A moment bootstrap for the attractive Hubbard model on the tetragonal lattice of chains at n = 1

Spin-½ electrons move on an infinite three-dimensional lattice. The bond vectors, in the lattice basis, are of two types:
  α (chains): (1,0,0), with t = 1
  β (between chains): (0,1,0), (0,0,1), with t = 0.7
Each site has six bonds.

  H = −Σ_bonds t T_ij + Σ_sites (U/2) q_i²,

with T_ij = Σ_σ (c†_iσ c_jσ + h.c.) and q_i = n_i − 1. Here U = −4. There is n = 1 electron per site, and e is the ground-state energy per site. Which families of operators raise the lower bound on e most?

Bounds on e are rounded outwards (lower ones down, upper ones up). Gaps and percentages come from the rounded bounds.

For any operators O_a, the matrix ⟨O_a† O_b⟩ is positive semidefinite. The expectation values (moments) of a ground state averaged over the symmetries of H, particle–hole included, obey this. So the least energy of all symmetric moments that do, and that have the given density, is a lower bound, which a sum of squares certifies. Sites are named by position, so 100 is the site at (1,0,0). The equation of motion
  [c↑(111), H] = −[c↑(011) + c↑(211)] − 0.7 [c↑(101) + c↑(110) + c↑(112) + c↑(121)] − 4(n↓(111) − ½) c↑(111)
suggests which O to try.

Positive density matrices on single bonds, kept throughout, give e ≥ −5.9031. At that optimum the amplitudes g = ⟨c†_i↑ c_j↑⟩ around a site have Σg² = 6 × 0.4895² ≈ 1.438, above Pauli's limit ⟨n↑⟩(1 − ⟨n↑⟩) = 0.500 × 0.500 ≈ 0.250. Operators are taken from windows: those of radius 0 to 2, counted in bonds, around the sites 000 100 hold 2, 12 and 38 sites. Taking as O every c_i and c†_i in the largest window gives −3.7201. That optimum has Σg² = 2 × 0.1914² + 4 × 0.1840² ≈ 0.209. The site is empty, spin up, spin down or doubly occupied with probabilities 0.481, 0.019, 0.019 and 0.481, for which Cauchy–Schwarz allows 0.019(√0.481 + √0.481)² ≈ 0.037, so no state has these moments. Adding b_iσ = (2n_i,−σ − 1)c_iσ gives −3.0935. With windows of radius 0, 1 and 2 this bound is −5.9031, −3.2272 and −3.0935.

Upper bounds come from trial states. Uncorrelated sites, filled at random so as to minimize just the on-site terms, have energy −2. A BCS state (on-site pair amplitudes up to 0.34) gives e ≤ −2.7863. Separate rods holding 2/3 of the bonds, in matrix-product states of bond dimension 50, give e ≤ −2.6311. A gap is the distance from a lower bound to −2.7863, relative to the energy −2 + 2.7863 = 0.7863 gained over the uncorrelated sites.

Each round now tries every remaining family and keeps the best. One-site operators fill the window of radius 2, and the others that of radius 1, which has 15 bonds. Here a pair i, j is a bond; a triple i, j, k is any three connected sites; l is two bonds from i; S is the spin. Adjoints and all spin components are included. The 4-site ρ is the density matrix of the sites 000 001 100 101. A ground state also has ⟨[H, O]⟩ = 0, which is tried for number-conserving O of low degree whose equation needs no new moments. Trials above a size limit were skipped. Each entry is the rise of the rounded lower bound, in percent of the distance 0.3072 from −3.0935 to the upper bound, and 0 stands for anything under 0.05.
family | new moments at first | round 1 | round 2 | round 3 | round 4 | round 5 | round 6
{n_i, n_i², S_i, c†_i c_j} | 165 | 0 | 0 | 0 | 0 | 0.1 | 0
{c_i c_i, c_i c_j} | 58 | 0 | 0 | 0 | 0 | 0 | 0.2
q_i c_j | 80 | 4.4 | 1.4 | 0.7 | 0.8 | kept | kept
S_i c_j | 98 | 3.8 | 3.5 | kept | kept | kept | kept
c†_i c_j c_j | 79 | 1.4 | 0.7 | 0.8 | 0.7 | 3.2 | kept
q_i q_j | 18 | 0 | 0 | 0 | 0 | 0 | 0
S_i b_j | 98 | 5.2 | kept | kept | kept | kept | kept
q_i b_j | 80 | 3.8 | 0.7 | 0.3 | 0.4 | 1.4 | not tried
q_i q_j c_k | 647 | 0 | 0 | 0 | not tried | not tried | not tried
S_i c_l | 275 | 0.3 | 3.2 | 2.2 | kept | kept | kept
4-site ρ | 160 | 0 | 0.1 | 0 | 0 | 0 | 0.4
⟨[H, O]⟩ = 0 | 0 | no equations | no equations | no equations | no equations | no equations | 1.9
Once S_i b_j is in, the gain from S_i c_l grows from 0.3% to 3.2%. Once q_i c_j is in, the gain from c†_i c_j c_j grows from 0.7% to 3.2%. Most of what q_i b_j offered in round 1 is also supplied by S_i b_j. Most of what q_i c_j offered in round 1 is also supplied by S_i b_j.

In the ladder each row adds to those above it. The last columns are some uncertified means at one optimum. Sums and limits use their unrounded values.
added | moments | largest matrix | seconds for this solve alone | lower bound | gap | q_i² | T_ij on α | T_ij on β | S_i·S_j on α | S_i·S_j on β | Σg² | its Cauchy–Schwarz limit
bonds only | 13 | 4 | <0.1 | −5.9031 | 396% | 0.602 | 1.958 | 1.958 | −0.298 | −0.298 | 1.438 | 0.240
c_i | 28 | 38 | <0.1 | −3.7201 | 119% | 0.962 | 0.766 | 0.736 | −0.029 | −0.027 | 0.209 | 0.037
b_i | 56 | 76 | <0.1 | −3.0935 | 39% | 0.759 | 0.793 | 0.559 | −0.090 | −0.069 | 0.157 | 0.183
S_i b_j | 154 | 106 | 0.1 | −3.0776 | 37% | 0.748 | 0.788 | 0.568 | −0.059 | −0.065 | 0.158 | 0.189
S_i c_j | 293 | 136 | 0.6 | −3.0667 | 36% | 0.743 | 0.779 | 0.573 | −0.037 | −0.021 | 0.158 | 0.191
S_i c_l | 698 | 196 | 4 | −3.0599 | 35% | 0.741 | 0.772 | 0.575 | −0.037 | −0.022 | 0.157 | 0.192
q_i c_j | 868 | 226 | 4 | −3.0574 | 34% | 0.740 | 0.772 | 0.575 | −0.038 | −0.021 | 0.157 | 0.192
c†_i c_j c_j | 1062 | 256 | 6 | −3.0477 | 33% | 0.726 | 0.783 | 0.581 | −0.041 | −0.023 | 0.161 | 0.199
⟨[H, O]⟩ = 0 | 1062 | 256 | 7 | −3.0420 | 33% | 0.707 | 0.796 | 0.594 | −0.043 | −0.025 | 0.167 | 0.207
A spin with six neighbours has Σ_j S_i·S_j ≥ −2. In the row 'c_i', a site holds a spin with probability 0.038, which allows −0.076, yet the sum is −0.167. The later rows respect this to 0.01.

From the bound −3.0420 after round 6, leaving out c_i costs 0.1726; b_i costs 0.1181; c†_i c_j c_j costs 0.0154; q_i c_j costs 0.0137; S_i c_j costs 0.0114; ⟨[H, O]⟩ = 0 costs 0.0057; S_i c_l costs 0.0043; S_i b_j costs 0.0017.

The gap 0.2557 of the best bound splits among the terms of H by the difference of their uncertified means:
term | coefficient per site | mean in the bound | in the best trial state | part of the gap
q_i² | −2 | 0.7073 | 0.7353 | −0.056
T_ij on α bonds | −1 | 0.7955 | 0.6892 | 0.106
T_ij on β bonds | −1.4 | 0.5943 | 0.4475 | 0.206

Result: −3.0420 ≤ e ≤ −2.7863, a gap of 33%.